The Hartree–Fock weight in H₃NF⁺, from energy moments

H₃NF⁺ has N–F in that order along the threefold axis z, and one H in the yz plane. It has N–H = 1.04 Å, N–F = 1.35 Å and ∠HNF = 109°. Ĥ is the Coulomb Hamiltonian of 14 electrons (4 more are frozen) in 9 orbitals: 3a₁² 4a₁² 1e⁴ 5a₁² 2e⁴ of Hartree–Fock (RHF) in cc-pVDZ, and the lowest 2 of the 4 virtual combinations closest to the STO-3G space. Its rounded integrals define a finite-basis problem, not the continuum one. Energies are in mEh, with totals counted from E(RHF) = −155.280 Eh. The Fock levels are 3a₁ −1961 (77% on F), 4a₁ −1519 (54% on N), 1e −1103 (51% on N), 5a₁ −1039 (59% on F), 2e −913 (73% on F), 6a₁ 80 (55% on N) and 7a₁ 182 (64% on H). Percentages are uncertified weights of orbitals on sets of like atoms and, below, of vectors in excitations i → a of the RHF determinant (only the largest are listed).

ψ is the lowest of 302 ¹A′ states (in Cs), with energy E₀. Bound w = |⟨Φ|ψ⟩|², for the RHF determinant Φ, from its Lanczos coefficients a_k (diagonal) and b_k, which encode its energy moments, and a sharp floor under the second level. Bounds are rounded outwards. Widths are taken from the printed bounds; other table entries, intermediate steps and diagnostics use unrounded values.

As exceptions, (V/D)², the share of the variance and the share of the slack come from the printed numbers.

The second ¹A′ level (87% 2e → 6a₁), rounded down, is β = 364. A verified Cholesky factorization of Ĥ − β plus a rank-one term proves that only ψ lies below it (this step needs the whole matrix, and is not timed below). So w is Φ's whole weight below 364. These are the heaviest excitations in ψ, each with the norm V and mean energy D of its part of ĤΦ, and the first-order weight (V/D)² (all uncertified):
excitation | coupling V | energy D | (V/D)² | weight in ψ
5a₁² → 6a₁² | 189 | 1396 | 0.018 | 0.017
3a₁ 5a₁ → 6a₁² | 100 | 2264 | 0.0020 | 0.0026
4a₁ 5a₁ → 6a₁ 7a₁ | 86 | 2179 | 0.0016 | 0.0013
3a₁² → 6a₁² | 105 | 3007 | 0.0012 | 0.00074
4a₁ 5a₁ → 7a₁² | 59 | 2422 | 0.00059 | 0.00073

Their V² make up 76% of the variance, b₁² = 298.54². With a₁ = 0, Cantelli's inequality gives w ≥ 364²/(364² + 298.54²) ≈ 0.597. Next, a₂ = 2071.68, so the Ritz values are 1035.84 ∓ √(1035.84² + 298.54²) = −42.16 and 2113.84. As E₀ is below the first, averaging (Ĥ − 2113.84)² in Φ gives w ≤ (298.54² + 2113.84²)/2156.00² ≈ 0.981 (Gauss). For the other side, the pivots of the Lanczos matrix minus β start from d₁ = −364, with d₂ = 2071.68 − 364 + 298.54²/364 = 1952.5. Closing the chain with a* = β + b₂²/d₂ = 364 + 727.23²/1952.5 = 634.9 makes β an eigenvalue, with the levels −64.6, 364 and 2407.1 (Gauss–Radau) and the lowest eigenvector (1, −0.2163, 0.2249). No spectrum with these moments has less weight below β (Chebyshev–Markov–Stieltjes), so w ≥ 1/(1 + 0.2163² + 0.2249²) ≈ 0.911.

Repeating this for 8 steps (0.6 ms to find a_k and b_k), the lowest levels also enclose E₀ (Lehmann, Ritz). The last column uses the uncertified w = 0.97297:
k | a_k | b_k | d_k | a* | E₀ ≥ | E₀ ≤ | w ≥ | w ≤ | width/(1 − w)
1 | 0 | 299 | −364 | 119 | −244.9 | 0 | 0.597 | 1 | 15
2 | 2072 | 727 | 1953 | 635 | −64.6 | −42.1 | 0.911 | 0.981 | 2.6
3 | 2560 | 946 | 1925 | 829 | −49.9 | −46.5 | 0.961 | 0.975 | 0.52
4 | 3643 | 1352 | 2814 | 1013 | −47.57 | −47.03 | 0.9708 | 0.9735 | 0.10
5 | 3250 | 1364 | 2237 | 1196 | −47.25 | −47.13 | 0.97244 | 0.97312 | 0.025
6 | 3375 | 1467 | 2179 | 1351 | −47.187 | −47.154 | 0.97281 | 0.97303 | 0.0081
7 | 3141 | 1443 | 1789 | 1527 | −47.1729 | −47.1629 | 0.972910 | 0.972984 | 0.0027
8 | 4908 | 1730 | 3381 | 1249 | −47.1670 | −47.1646 | 0.972955 | 0.972974 | 0.00070

At k = 3, 86% of the slack is in the lower bound, whose spectrum puts 0.017 at 364. The true second level has no weight, and the heaviest excited levels have 0.0098 at 1385 (53% 5a₁² → 6a₁²), 0.0020 at 1449 (42% 2e² → 7a₁²) and 0.0024 at 1484 (54% 3a₁ → 6a₁), uncertified. Lowering β to 158 or 35 would leave w ≥ 0.932 or 0.781. Knowing E₀ = −47.17 would give Eckart's w ≥ 364/411.17 ≈ 0.885, and Gordon's w ≤ 1/(1 + (47.17/298.54)²) ≈ 0.976, and then [0.9640, 0.9733] at k = 2, [0.9718, 0.9731] at k = 3 and [0.97275, 0.97300] at k = 4.

Varying N–F, with new orbitals each time:
N–F | b₁ | a₂ | b₂ | β | w ≥ (Cantelli) | w at k = 2 | w later | heaviest excitation
1.35 Å | 299 | 2072 | 727 | 364 | 0.597 | [0.911, 0.981] | [0.9708, 0.9735] at k = 4 | 1.7% 5a₁² → 6a₁²
1.60 Å | 308 | 1563 | 819 | 132 | 0.155 | [0.573, 0.966] | [0.9348, 0.9359] at k = 6 | 5.4% 5a₁² → 6a₁²
1.80 Å | 314 | 1336 | 881 | 19 | 0.003 | [0.146, 0.953] | [0.8857, 0.8900] at k = 6 | 10% 5a₁² → 6a₁²
2.20 Å | 325 | 1101 | 950 | −115 | none | [0, 0.931] | [0.7702, 0.7735] at k = 10 | 21% 5a₁² → 6a₁²

So w falls at each step from 1.35 Å to 2.20 Å.